The saturation field of the Kondo lattice model on the square bilayer

Spin-½ electrons move on an infinite two-dimensional lattice with sites A and B in each cell. Each site i also has a localized spin ½, labelled i′. Each cell's bonds, with the far end's cell offset in brackets, are of two types:
  α: A–A(1,0), B–B(1,0), A–A(0,1), B–B(0,1), with t = 1
  β (between the layers): A–B, with t = 0.5
Each site has five bonds.

  H = −Σ_bonds t T_ij + Σ_sites J_K S_i·S_i′,

with T_ij = Σ_σ (c†_iσ c_jσ + h.c.), n_i = n_i↑ + n_i↓ and S_i the spin at i. Here J_K = 3. There is n = 1 electron per site. A field adds −ω times the total Sᶻ. What is the least ω = ω_c at which the state with all spins up is a ground state?

Bounds are rounded outwards (lower ones down, upper ones up), and Lanczos's values of Δ up. Percentages come from the printed bounds.

A lower bound on ω_c. The polarized state cannot hop, and is an eigenstate of H with energy 0.75 per site. If one flipped spin changes H by Δ, a dilute gas of them wins for ω < −Δ. Apply 4 S⁻_A − S⁻_A′ − 4 S⁻_B + S⁻_B′, summed over the cells R with phase exp(ik·R) at k = (π, π). Lanczos's recursion from this state has the diagonal elements −75/34, ≈−0.83388, ≈−2.1364, ≈−0.89145, ≈−2.0826 and squared couplings 20521/1156, ≈21.386, ≈21.231, ≈21.648. Numbers marked ≈ are rounded from exact fractions, which the later steps use. Two vectors give Δ ≤ −5.7886, and further ones −7.7924, −8.8314 and −9.4250.
A larger basis has every configuration, up to translation, that H reaches in a few steps from a flip within one site. With 134 of them, the lowest Δ is about −3.303 at k = (0, 0), −5.223 at (0, π/2), −6.296 at (0, π), −6.019 at (π/3, π/3), −8.585 at (2π/3, 2π/3), −8.503 at (π, π/2) and −9.529 at (π, π). At k = (π, π) the proved bounds are:
steps | configurations | ω_c is at least
1 | 14 | 5.8874
2 | 38 | 7.8867
3 | 78 | 8.9591
4 | 134 | 9.5287
6 | 294 | 10.0270
9 | 654 | 10.2788
10 | 806 | 10.3192
The flip can also fall apart. A hole at k = (π, π) changes H by at most −5.2500, and a distant down electron at k = (0, 0) by at most −5.2500, so ω_c ≥ 10.5, which is better.

An upper bound. Spread the terms of one cell of H − ωSᶻ over equivalent places in a cluster operator h, or in several (I, II, …). The whole is then a positive sum of symmetric copies of these, so if all spins up is lowest in each, it is an exact ground state. The table has the least ω for which this was proved, with each type of term's total shared equally and with the shares optimized. In equal sharing, each of several clusters counts once for every symmetric copy that it has per cell. All sites are equivalent. Sites are named by position, so B10 is site B of cell (1,0).
row | sites | bonds | equal weights | optimized | excess over 10.5 | seconds
(a) | A00 A01; A00 B00 | 1α; 1β | 11.612 | 10.625 | 1.2% | 0.2
(b) | A00 B00 A01 | 1α 1β | 13.685 | 10.584 | 0.80% | 0.3
(c) | A00 B00 A01 B01 | 2α 2β | 10.565 | 10.565 | 0.62% | 0.5
(d) | A00 B00 A01 A10 | 2α 1β | 13.062 | 10.564 | 0.61% | 0.8

Row (a), with sites numbered from 1 as listed, has bonds α 12 in I and β 12 in II. At ω = 10.63, take
  h on I = −4 T_12 + 4.794(S_1·S_1′ + S_2·S_2′)/2 − 18.605(Sᶻ_1 + Sᶻ_2)/2 − 16.956(Sᶻ_1′ + Sᶻ_2′)/2.
  h on II = −0.5 T_12 + 1.206(S_1·S_1′ + S_2·S_2′)/2 − 2.655(Sᶻ_1 + Sᶻ_2)/2 − 4.304(Sᶻ_1′ + Sᶻ_2′)/2.
All spins up has −16.582 and −3.178. With Sᶻ lower by ½, 1, 3/2, … the lowest levels exceed that by about 0.05, 0.005, 7.07, 8.21, 15.31, 16.98, 26.31, 35.56 on I; 0.01, 0.001, 0.97, 1.75, 3.24, 4.18, 5.64, 6.96 on II. So ω_c ≤ 10.63. The table's 10.625 has a separate certificate, not shown, with less rounded coefficients.

Row (b) has bonds α 13, β 12. At ω = 10.59, take
  h = −4 T_13 − 0.5 T_12 + 4.103 S_1·S_1′ + 1.897 S_3·S_3′ − 11.228 Sᶻ_1 − 0.95 Sᶻ_2 − 9.002 Sᶻ_3 − 14.5 Sᶻ_1′ − 0.004 Sᶻ_2′ − 6.676 Sᶻ_3′.
All spins up has −19.68. The levels exceed that by about 0.03, 0.004, 0.03, 0.008, 0.71, 1.39, 7.06, 8.07, 16.61, 22.09, 32.45, 42.36. So ω_c ≤ 10.59. The table's 10.584 has a separate certificate.

Result: 10.5 ≤ ω_c ≤ 10.564. So no larger complex can lie more than 0.064 per flip below the best of the trial states. The upper bound comes from row (d), by a separate certificate that is not shown.